An atom without the Pauli principle: 5 bosons around a charge 10

In atomic units and in the continuum, five bosons of unit mass around a fixed charge 10 have H = Σ (pᵢ²/2 − 10/rᵢ) + Σ 1/rᵢⱼ, with ten pairs. Bound the lowest energy E.

Final and intermediate bounds are rounded outwards (lower ones down, upper ones up). Gaps and percentages come from the printed numbers.

1. No repulsion. All 5 can be in 1s, so E ≥ −5·10²/2 = −250.

2. Pair projections. Let Pᵢ project particle i on e^(−10r), outside which its energy is at least −25/2. Two particles in e^(−10r) have ⟨r₁₂⟩ = 7/32, so by Cauchy–Schwarz 1/rᵢⱼ ≥ (32/7)PᵢPⱼ. With n = Σ Pᵢ,
H ≥ −125/2 − 75n/2 + (16/7)n(n − 1).
Raising n lowers this while n < 525/64, so the worst n is 5: E ≥ −125/2 − 375/2 + 320/7 = −1430/7 ≥ −204.29.

3. Hulthén screening. With v = δ/(e^(δr) − 1), 5 bosons in the potential −10v have at least S = −(5/2)(10 − δ/2)² = −250 + 25δ − 5δ²/8. A cloud with potential Q(1/r − v) turns p²/2 − 10/r into Q/10 of the screened operator plus 1 − Q/10 of the bare one, and each is filled separately. The kernel w = 1/r − v has a positive Fourier transform (Mathieu's inequality), and w(0) = δ/2. So the w-energy of 5 unit charges and a central −Q, self-energies included, isn't negative: Σ 1/rᵢⱼ ≥ QΣ w(rᵢ) − (5 + Q²)δ/4. The rows show the best Q from a scan of integers, and a few others.
Q = 2: E ≥ (1/5)S − (4/5)·250 − (5/4 + 4/4)δ ≥ −250 + 2.75δ − 0.125δ², at least −234.88 for δ = 11.
Q = 4: E ≥ (2/5)S − (3/5)·250 − (5/4 + 16/4)δ ≥ −250 + 4.75δ − 0.25δ², at least −227.44 for δ = 9.5.
Q = 5: E ≥ (1/2)S − (1/2)·250 − (5/4 + 25/4)δ ≥ −250 + 5δ − 0.3125δ², at least −230 for δ = 8.

4. Onsager's inequality with a fitted potential. The kernel (1 − e^(−μr))/r < 1/r is positive definite, and completing its square about a potential u(r)/r with u(0) = 0 gives Σ 1/rᵢⱼ ≥ Σ u(rᵢ)/rᵢ − ½∫(u′² + u″²/μ²)dr − 5μ/2. Choose a positive orbital φ with the cusp 10, and read off the Φ = u/r that makes it the ground state of p²/2 − 10/r + Φ. The rows are at and near φ's optimized power.
For φ = y^0.4·e^(−8.72r) with y = 1/(1 + 3.2r), the level is −38.0192 and Φ = 15.2576y + 2.8672y². Then u′ = 12.3904y² + 5.7344y³, u″ = −3.2(24.7808y³ + 17.2032y⁴) and dr = −dy/(3.2y²), so
∫u′² = (12.3904²/3 + 12.3904·2.8672 + 0.8·2.8672²)/3.2 ≤ 29.15, ∫u″² = 3.2·(0.8·12.3904² + 4·12.3904·2.8672 + 36·2.8672²/7) ≤ 983.1,
and μ = 7 gives E ≥ −5·38.0192 − 29.15/2 − 983.1/(2·7²) − 17.5 ≥ −232.21.
For φ = y^0.8·e^(−8.16r) with y = 1/(1 + 2.3r), the level is −33.2928 and Φ = 19.2464y + 3.8088y². Then u′ = 15.4376y² + 7.6176y³, u″ = −2.3(30.8752y³ + 22.8528y⁴) and dr = −dy/(2.3y²), so
∫u′² = (15.4376²/3 + 15.4376·3.8088 + 0.8·3.8088²)/2.3 ≤ 65.15, ∫u″² = 2.3·(0.8·15.4376² + 4·15.4376·3.8088 + 36·3.8088²/7) ≤ 1152,
and μ = 8 gives E ≥ −5·33.2928 − 65.15/2 − 1152/(2·8²) − 20 ≥ −228.04.
For φ = y²·e^(−8.4r) with y = 1/(1 + 0.8r), the level is −35.28 and Φ = 14.72y + 1.92y². Then u′ = 12.8y² + 3.84y³, u″ = −0.8(25.6y³ + 11.52y⁴) and dr = −dy/(0.8y²), so
∫u′² = (12.8²/3 + 12.8·1.92 + 0.8·1.92²)/0.8 ≤ 102.7, ∫u″² = 0.8·(0.8·12.8² + 4·12.8·1.92 + 36·1.92²/7) ≤ 198.7,
and μ = 4 gives E ≥ −5·35.28 − 102.7/2 − 198.7/(2·4²) − 10 ≥ −243.96.

5. A trial state. All 5 in e^(−ζr), where ⟨1/r₁₂⟩ = 5ζ/8, have ⟨H⟩ = 5ζ²/2 − 50ζ + 25ζ/4. At ζ = 35/4, E ≤ −5·(35/4)²/2 = −6125/32 ≤ −191.40.

Result: −204.29 ≤ E ≤ −191.40. Relative to the trial energy's rise above step 1, 58.6, the gaps are 22.0% (pair projections), 61.5% (Onsager, Hulthén cloud) and 62.5% (Onsager, fitted orbital). The best product state has −191.96 (uncertified), 12.33 above the lower bound and 0.56 below the upper. For the power 0.8, the terms in μ come to about 29.00, or 79.1% of that bound's gap of 36.64.

Second case. Five bosons of unit mass around a fixed charge 15 have H = Σ (pᵢ²/2 − 15/rᵢ) + Σ 1/rᵢⱼ, with ten pairs.

1. No repulsion. All 5 can be in 1s, so E ≥ −5·15²/2 = −562.5.

2. Pair projections. Let Pᵢ project particle i on e^(−15r), outside which its energy is at least −225/8. Two particles in e^(−15r) have ⟨r₁₂⟩ = 7/48, so by Cauchy–Schwarz 1/rᵢⱼ ≥ (48/7)PᵢPⱼ. With n = Σ Pᵢ,
H ≥ −1125/8 − 675n/8 + (24/7)n(n − 1).
Raising n lowers this while n < 1575/128, so the worst n is 5: E ≥ −1125/8 − 3375/8 + 480/7 = −6915/14 ≥ −494.0.

3. Onsager's inequality with a fitted potential. The kernel (1 − e^(−μr))/r < 1/r is positive definite, and completing its square about a potential u(r)/r with u(0) = 0 gives Σ 1/rᵢⱼ ≥ Σ u(rᵢ)/rᵢ − ½∫(u′² + u″²/μ²)dr − 5μ/2.
For φ = y^0.2·e^(−13.9r) with y = 1/(1 + 5.5r), the level is −96.605 and Φ = 21.34y + 3.63y². Then u′ = 17.71y² + 7.26y³, u″ = −5.5(35.42y³ + 21.78y⁴) and dr = −dy/(5.5y²), so
∫u′² = (17.71²/3 + 17.71·3.63 + 0.8·3.63²)/5.5 ≤ 32.62, ∫u″² = 5.5·(0.8·17.71² + 4·17.71·3.63 + 36·3.63²/7) ≤ 3168,
and μ = 10 gives E ≥ −5·96.605 − 32.62/2 − 3168/(2·10²) − 25 ≥ −540.2.
For φ = y^0.5·e^(−13.2r) with y = 1/(1 + 3.6r), the level is −87.12 and Φ = 30.24y + 4.86y². Then u′ = 25.38y² + 9.72y³, u″ = −3.6(50.76y³ + 29.16y⁴) and dr = −dy/(3.6y²), so
∫u′² = (25.38²/3 + 25.38·4.86 + 0.8·4.86²)/3.6 ≤ 99.16, ∫u″² = 3.6·(0.8·25.38² + 4·25.38·4.86 + 36·4.86²/7) ≤ 4069,
and μ = 12 gives E ≥ −5·87.12 − 99.16/2 − 4069/(2·12²) − 30 ≥ −529.4.
For φ = y·e^(−13.2r) with y = 1/(1 + 1.8r), the level is −87.12 and Φ = 27y + 3.24y². Then u′ = 23.76y² + 6.48y³, u″ = −1.8(47.52y³ + 19.44y⁴) and dr = −dy/(1.8y²), so
∫u′² = (23.76²/3 + 23.76·3.24 + 0.8·3.24²)/1.8 ≤ 152.0, ∫u″² = 1.8·(0.8·23.76² + 4·23.76·3.24 + 36·3.24²/7) ≤ 1465,
and μ = 8 gives E ≥ −5·87.12 − 152.0/2 − 1465/(2·8²) − 20 ≥ −543.1.

4. A trial state. All 5 in e^(−ζr), where ⟨1/r₁₂⟩ = 5ζ/8, have ⟨H⟩ = 5ζ²/2 − 75ζ + 25ζ/4. At ζ = 55/4, E ≤ −5·(55/4)²/2 = −15125/32 ≤ −472.6.

Result: −494.0 ≤ E ≤ −472.6. Relative to the trial energy's rise above step 1, 89.9, the gaps are 23.8% (pair projections) and 63.2% (Onsager, fitted orbital). The best product state has −473.2 (uncertified). For the power 0.5, the terms in μ come to about 44.1, or 77.6% of that bound's gap of 56.8.

Third case. Five bosons of unit mass around a fixed charge 30 have H = Σ (pᵢ²/2 − 30/rᵢ) + Σ 1/rᵢⱼ, with ten pairs.

1. No repulsion. All 5 can be in 1s, so E ≥ −5·30²/2 = −2250.

2. Pair projections. Let Pᵢ project particle i on e^(−30r), outside which its energy is at least −225/2. Two particles in e^(−30r) have ⟨r₁₂⟩ = 7/96, so by Cauchy–Schwarz 1/rᵢⱼ ≥ (96/7)PᵢPⱼ. With n = Σ Pᵢ,
H ≥ −1125/2 − 675n/2 + (48/7)n(n − 1).
Raising n lowers this while n < 1575/64, so the worst n is 5: E ≥ −1125/2 − 3375/2 + 960/7 = −14790/7 ≥ −2112.9.

3. Onsager's inequality with a fitted potential. The kernel (1 − e^(−μr))/r < 1/r is positive definite, and completing its square about a potential u(r)/r with u(0) = 0 gives Σ 1/rᵢⱼ ≥ Σ u(rᵢ)/rᵢ − ½∫(u′² + u″²/μ²)dr − 5μ/2.
For φ = y^0.1·e^(−28.9r) with y = 1/(1 + 11r), the level is −417.605 and Φ = 43.89y + 6.655y². Then u′ = 37.235y² + 13.31y³, u″ = −11(74.47y³ + 39.93y⁴) and dr = −dy/(11y²), so
∫u′² = (37.235²/3 + 37.235·6.655 + 0.8·6.655²)/11 ≤ 67.77, ∫u″² = 11·(0.8·37.235² + 4·37.235·6.655 + 36·6.655²/7) ≤ 25610,
and μ = 20 gives E ≥ −5·417.605 − 67.77/2 − 25610/(2·20²) − 50 ≥ −2204.0.
For φ = y^0.23·e^(−28.16r) with y = 1/(1 + 8r), the level is −396.4928 and Φ = 66.5344y + 9.0528y². Then u′ = 57.4816y² + 18.1056y³, u″ = −8(114.9632y³ + 54.3168y⁴) and dr = −dy/(8y²), so
∫u′² = (57.4816²/3 + 57.4816·9.0528 + 0.8·9.0528²)/8 ≤ 211.0, ∫u″² = 8·(0.8·57.4816² + 4·57.4816·9.0528 + 36·9.0528²/7) ≤ 41180,
and μ = 25 gives E ≥ −5·396.4928 − 211.0/2 − 41180/(2·25²) − 62.5 ≥ −2183.5.
For φ = y^0.5·e^(−28.5r) with y = 1/(1 + 3r), the level is −406.125 and Φ = 47.25y + 3.375y². Then u′ = 43.875y² + 6.75y³, u″ = −3(87.75y³ + 20.25y⁴) and dr = −dy/(3y²), so
∫u′² = (43.875²/3 + 43.875·3.375 + 0.8·3.375²)/3 ≤ 266.3, ∫u″² = 3·(0.8·43.875² + 4·43.875·3.375 + 36·3.375²/7) ≤ 6573,
and μ = 14 gives E ≥ −5·406.125 − 266.3/2 − 6573/(2·14²) − 35 ≥ −2215.6.

4. A trial state. All 5 in e^(−ζr), where ⟨1/r₁₂⟩ = 5ζ/8, have ⟨H⟩ = 5ζ²/2 − 150ζ + 25ζ/4. At ζ = 115/4, E ≤ −5·(115/4)²/2 = −66125/32 ≤ −2066.4.

Result: −2112.9 ≤ E ≤ −2066.4. Relative to the trial energy's rise above step 1, 183.6, the gaps are 25.3% (pair projections) and 63.8% (Onsager, fitted orbital). The best product state has −2067.0 (uncertified). For the power 0.23, the terms in μ come to about 95.4, or 81.5% of that bound's gap of 117.1.